A donor in a parabolic well

The confinement has ω_z = 0.1. In effective atomic units and without spin, H = ½p² + 0.005z² − 1/r. Enclose E, the lowest level with L_z = m = 0 and even parity under z → −z, in the 3D continuum.

Bounds, including intermediate ones, are rounded outwards (lower ones down, upper ones up), and each ε up to which W ≥ 0 is proved is rounded down. Gaps and percentages come from the printed numbers.

Expanded, H = H₀ − 1/r with H₀ = ½p² + 0.005z². Its spectrum in the sector starts at E₀ = 0.5·0.1 = 0.05.

Dropping the harmonic terms leaves the Coulomb level n = 1, so E ≥ −1/2. Giving 0.4985p² to the attraction puts its level n = 1 at −0.5/0.997. Then H₀ − 0.4985p² starts at 0.05·√0.003 ≥ 0.0027. Together, E ≥ −0.4989. From above, the trial function e^(−λr) with nℓ = 1s has ⟨H⟩ = 0.5λ² − λ + 0.005/λ², and λ = 1 gives E ≤ −0.495.

To prove E ≥ ε, show that H − ε has no negative eigenvalue. For a share t of the kinetic energy, write H − ε = [t(p² + λ²)/2 − 1/r] + W. The bracket is diagonal in the Sturmians, which are Coulomb functions with the common exponent λ and ⟨1/r⟩ = 1. Its entries are tλn − 1, with n = radial nodes + ℓ + 1, so only the first few are negative. If W ≥ 0, then W ≥ WP(PWP)⁻¹PW for any projector P (Aronszajn), and with P on a few Sturmians that leaves a finite matrix. For one function φ, with w = ⟨s, Wφ⟩ on each Sturmian s, the determinant changes sign, so that one negative eigenvalue is lifted, if ⟨φ, Wφ⟩ + Σw²/(tλn − 1) < 0. Sturmians left out of a table have w = 0.

Take t = 0.996, λ = 1 and ε = −0.4952. Then H₀ − 0.498p² starts at 0.05·√0.004 ≥ 0.0031622. That is at least ε + tλ²/2 = 0.0028, so W ≥ 0. For the single Sturmian φ with nℓ = 1s,
  Wφ = [0.004/r − 0.0048 + 0.005z²]φ.
The table has each operator's element between s and φ at λ = 1. By scaling, w is their sum with the weights −0.0048 and 0.005, plus 0.004 for s = φ.
s (nℓ) | overlap | z² | w | tλn − 1 | w²/(tλn − 1)
1s | 1 | 1 | 0.004200 | −0.004 | −0.004410
2s | −√2/2 | −3√2/2 | −0.007212 | 0.992 | 5.243e-5
3s | 0 | √3 | 0.008660 | 1.988 | 3.8e-5
3d | 0 | √6 | 0.01225 | 1.988 | 7.548e-5
4s | 0 | −1/2 | −0.002500 | 2.984 | 2.1e-6
4d | 0 | −1 | −0.005000 | 2.984 | 8.4e-6
The last column and ⟨φ, Wφ⟩ = 0.004200 add up to −3.4e-5 < 0. That lifts the bracket's only negative entry, so E ≥ −0.4952.

Now P takes all Sturmians with n ≤ N. The upper bound is Rayleigh–Ritz's in the same shells, with its own λ, and both are checked in interval arithmetic.
N | functions | λ | t | lower | upper | gap/binding | seconds, given λ
1 | 1 | 1 | 0.996 | −0.495169 | −0.49500 | 3.1e-4 | 0.02
2 | 2 | 1 | 0.996 | −0.4951588 | −0.495079 | 1.5e-4 | 0.02
3 | 4 | 1 | 0.996 | −0.49515357 | −0.4951523 | 2.3e-6 | 0.008
5 | 9 | 1 | 0.996 | −0.495153497 | −0.495153480 | 3.1e-8 | 0.02
The binding energy obeys 0.545153480 ≤ E₀ − E ≤ 0.545153497, and relative gaps use its lower end. The earlier lower bounds fall short of the best upper one by 0.89% (free atom), 0.69% (shared kinetic energy) and 0.0085% (one-function projection). For a host like GaAs (mass 0.067, permittivity 12.5) the energy unit is 11.7 meV, so this level lies about 6.38 meV below E₀.

Perturbation theory from −1/2 adds 0.005 at first order, and −8.958e-5 (ℓ = 0) and −8.333e-5 (ℓ = 2) at second order. Its total, −0.4951729, is below the best lower bound by 0.0036% of the binding energy.

At N = 2 and λ = 1, a small t leaves more Sturmians with tλn < 1, and a large t makes W ≥ 0 fail sooner:
t | 1/(tλ) | W ≥ 0 is proved up to ε = | lower
0.1 | 10.0 | −0.0026 | none found
0.2 | 5.00 | −0.0553 | none found
0.5 | 2.00 | −0.2147 | −0.49551
0.996 | 1.00 | −0.4949 | −0.4951588
0.997 | 1.00 | −0.495762 | −0.495762

The best Ritz function's moments (uncertified), with the first trial's in brackets, are ⟨1/r⟩ ≈ 1.01 (1.00), ⟨x² + y²⟩ ≈ 1.97 (2.00) and ⟨z²⟩ ≈ 0.942 (1.00).

Other levels, bounded the same way:
sector | level | lower | upper | level − E ≥ | ≤
m = 0, odd in z | 1 | −0.06735 | −0.06734 | 0.42780 | 0.42782
m = 1, even in z | 1 | −0.10429 | −0.10428 | 0.39086 | 0.39088
m = 1, odd in z | 1 | 0.04057 | 0.04058 | 0.53572 | 0.53574

The sector's lowest level of H + gz² is concave in g, and its slope is the mean ⟨z²⟩. So the chords between lower bounds at ±g and E ≤ −0.495153480 enclose that mean.
g | lower at g | lower at −g | mean ≥ | ≤
0.002 | −0.493289135 | −0.497057723 | 0.932 | 0.953
0.0001 | −0.495059368 | −0.495247726 | 0.9411 | 0.9425
0.00002 | −0.495134663 | −0.495172335 | 0.9408 | 0.9428